Building a superpotential for a sum of two powers, one function at a time

In the continuum in three dimensions, H = −∇² + V(r) (ħ = 1, mass ½), with V(r) = r − 0.2/r^(3/2). Bound the lowest level E with ℓ = 0 and with ℓ = 1 by factorizing H. Errors are relative to the kinetic energy.

Bounds are rounded outwards (lower ones down, upper ones up). Errors come from the printed numbers, unless stated otherwise.

For ℓ = 0 and any φ(r), let A = d/dr − 1/r + φ. On reduced radial functions H = A†A + L, where L = V + φ′ + 2φ/r − φ², so E ≥ inf L (Barta), as A†A ≥ 0. If the solution of Au = 0 has a finite norm and energy, it gives the upper bound ⟨L⟩. Maximizing inf L is a convex problem. Of 33 candidate terms, each step adds the one that does best and can be rounded and proved in interval arithmetic, with near ties going to the shorter formula. A few of the others, picked by rank, are compared with it, using unrounded and uncertified optima. The tables give each step's bounds, L at a few radii, and the time to round and prove the lower bound. Errors are measured from the middle of the node count's interval.

1. Alone, 1/√r leaves an error of 89%. Using 1/r^(3/4) instead would make it 1.3 times as large, and using 1/r instead would make it 1.6 times as large. With φ = 0.8/√r, L = 1/r^(3/2) − 0.64/r + r ≥ 1.356, tightest at r ≈ 0.95. Here u = r exp(−1.6√r).
2. Adding r/(25 + r²) removes 96% of the error. That gain would be 99% as large with r e^(−0.2r), 72% with e^(−r) and under 1% with 1/r. With φ = 0.2/√r + 14.1r/(25 + r²), L = 0.1/r^(3/2) − 0.04/r + r + 42.3/(25 + r²) − 5.64√r/(25 + r²) − 227.01r²/(25 + r²)² ≥ 2.115, tightest at r ≈ 0.65 and 2.2. Here u = r (25 + r²)^(−7.05) exp(−0.4√r).
3. Adding r e^(−r²) removes 67% of the error. That gain would be 72% as large with r/√(0.25 + r²), 42% with a constant and under 1% with 1/r. With φ = 0.15/√r + 14.42r/(25 + r²) + 0.074r e^(−r²), L = 0.025/r^(3/2) − 0.0225/r + r + 43.26/(25 + r²) − 4.326√r/(25 + r²) − 236.7764r²/(25 + r²)² + 0.222e^(−r²) − 0.0222√r e^(−r²) − 0.148r²e^(−r²) − 2.13416r²e^(−r²)/(25 + r²) − 0.005476r²e^(−2r²) ≥ 2.137, tightest at r ≈ 0.41, 1.1 and 2.2.
4. Adding r e^(−0.04r²) removes 41% of the error. That gain would be 26% as large with √r. With φ = 0.148/√r + 28r/(25 + r²) + 0.078r e^(−r²) − 0.5414r e^(−0.04r²), φ′ = −0.074/r^(3/2) − 28(5 + r)(r − 5)/(25 + r²)² + 0.078(1 − 2r²)e^(−r²) + 0.021656(2r² − 25)e^(−0.04r²) and L ≥ 2.1414, tightest at r ≈ 0.37, 1.1 and 2.5.
5. Adding r/√(0.25 + r²) removes 53% of the error. That gain would be 94% as large with √r. With φ = 0.138/√r + 31r/(25 + r²) + 0.036r e^(−r²) − 0.694r e^(−0.04r²) + 0.0628r/√(0.25 + r²), φ′ = −0.069/r^(3/2) − 31(5 + r)(r − 5)/(25 + r²)² + 0.036(1 − 2r²)e^(−r²) + 0.02776(2r² − 25)e^(−0.04r²) + 0.1256/(1 + 4r²)^(3/2) and L ≥ 2.1447, tightest at r ≈ 0.97 and 2.3.

A validated node count gives 2.1476314 < E < 2.1476315, with a kinetic energy near 0.886.
step | lower | error | upper | error | L(0.2) | L(0.77) | L(1.4) | L(2.2) | L(4) | time
1 | 1.356 | 89% | 4.33 | 246% | 8.180 | 1.419 | 1.547 | 2.216 | 3.965 | 10 ms
2 | 2.115 | 3.7% | 2.1490 | 0.15% | 2.692 | 2.120 | 2.141 | 2.116 | 2.598 | 30 ms
3 | 2.137 | 1.2% | 2.1487 | 0.12% | 2.197 | 2.141 | 2.140 | 2.138 | 2.588 | 70 ms
4 | 2.1414 | 0.70% | 2.147669 | 0.0042% | 2.1830 | 2.1452 | 2.1460 | 2.1457 | 2.2593 | 0.1 s
5 | 2.1447 | 0.33% | 2.147650 | 0.0021% | 2.1461 | 2.1456 | 2.1470 | 2.1448 | 2.2184 | 0.2 s

Refitting without one term multiplies the final unrounded error by ∞ (1/√r), 5.9 (r/(25 + r²)), 2.2 (r e^(−r²)), 3.5 (r e^(−0.04r²)) and 2.2 (r/√(0.25 + r²)). At step 5 the dual optimum (uncertified), the lowest-energy distribution that these terms can't rule out, puts probabilities 0.0268, 0.5803, 0.3912 and 0.0017 at r ≈ 0.208, 0.955, 2.29 and 6.25. Its ⟨r⟩ ≈ 1.47 and ⟨V⟩ ≈ 1.26 compare with the true 1.47 and 1.26.

For ℓ = 1, L = V + φ′ + 4φ/r − φ².

1. Alone, 1/√r leaves an error of 54%. Using 1/r^(3/4) instead would make it 1.2 times as large, and using 1/r instead would make it 1.5 times as large. With φ = 1.3/√r, L = 4.35/r^(3/2) − 1.69/r + r ≥ 2.66, tightest at r ≈ 1.8. Here u = r² exp(−2.6√r).
2. Adding r/√(25 + r²) removes 98% of the error. That gain would be 94% as large with r/(25 + r²). With φ = 0.17/√r + 2.36r/√(25 + r²), L = 0.395/r^(3/2) − 0.0289/r + r + 11.8/√(25 + r²) − 0.8024√r/√(25 + r²) − 5.5696r²/(25 + r²) − 2.36r²/(25 + r²)^(3/2) ≥ 3.269, tightest at r ≈ 1.4 and 3.0. Here u = r² exp(−0.34√r − 2.36√(25 + r²)).
3. Adding r e^(−r) removes 52% of the error. That gain would be 88% as large with r/(1 + r²). With φ = 0.06/√r + 2.41r/√(25 + r²) + 0.195r e^(−r), L = 0.01/r^(3/2) − 0.0036/r + r + 12.05/√(25 + r²) − 0.2892√r/√(25 + r²) − 5.8081r²/(25 + r²) − 2.41r²/(25 + r²)^(3/2) + 0.975e^(−r) − 0.0234√r e^(−r) − 0.195r e^(−r) − 0.9399r²e^(−r)/√(25 + r²) − 0.038025r²e^(−2r) ≥ 3.2757, tightest at r ≈ 1.2 and 2.6.

A validated node count gives 3.281794 < E < 3.281795, with a kinetic energy near 1.16.
step | lower | error | upper | error | L(0.6) | L(1.4) | L(2.1) | L(3) | L(4) | time
1 | 2.66 | 54% | 4.65 | 118% | 7.14 | 2.82 | 2.72 | 3.27 | 4.12 | 10 ms
2 | 3.269 | 1.1% | 3.28210 | 0.026% | 3.536 | 3.270 | 3.277 | 3.270 | 3.317 | 40 ms
3 | 3.2757 | 0.53% | 3.28203 | 0.020% | 3.2946 | 3.2766 | 3.2777 | 3.2789 | 3.3380 | 50 ms

At step 2 the dual optimum (uncertified), the lowest-energy distribution that these terms can't rule out, puts probabilities 0.48 and 0.52 at r ≈ 1.36 and 2.95. Its ⟨r⟩ ≈ 2.19 and ⟨V⟩ ≈ 2.11 compare with the true 2.20 and 2.12.

These factorizations alone put the excitation energy between 1.1280 and 1.1374.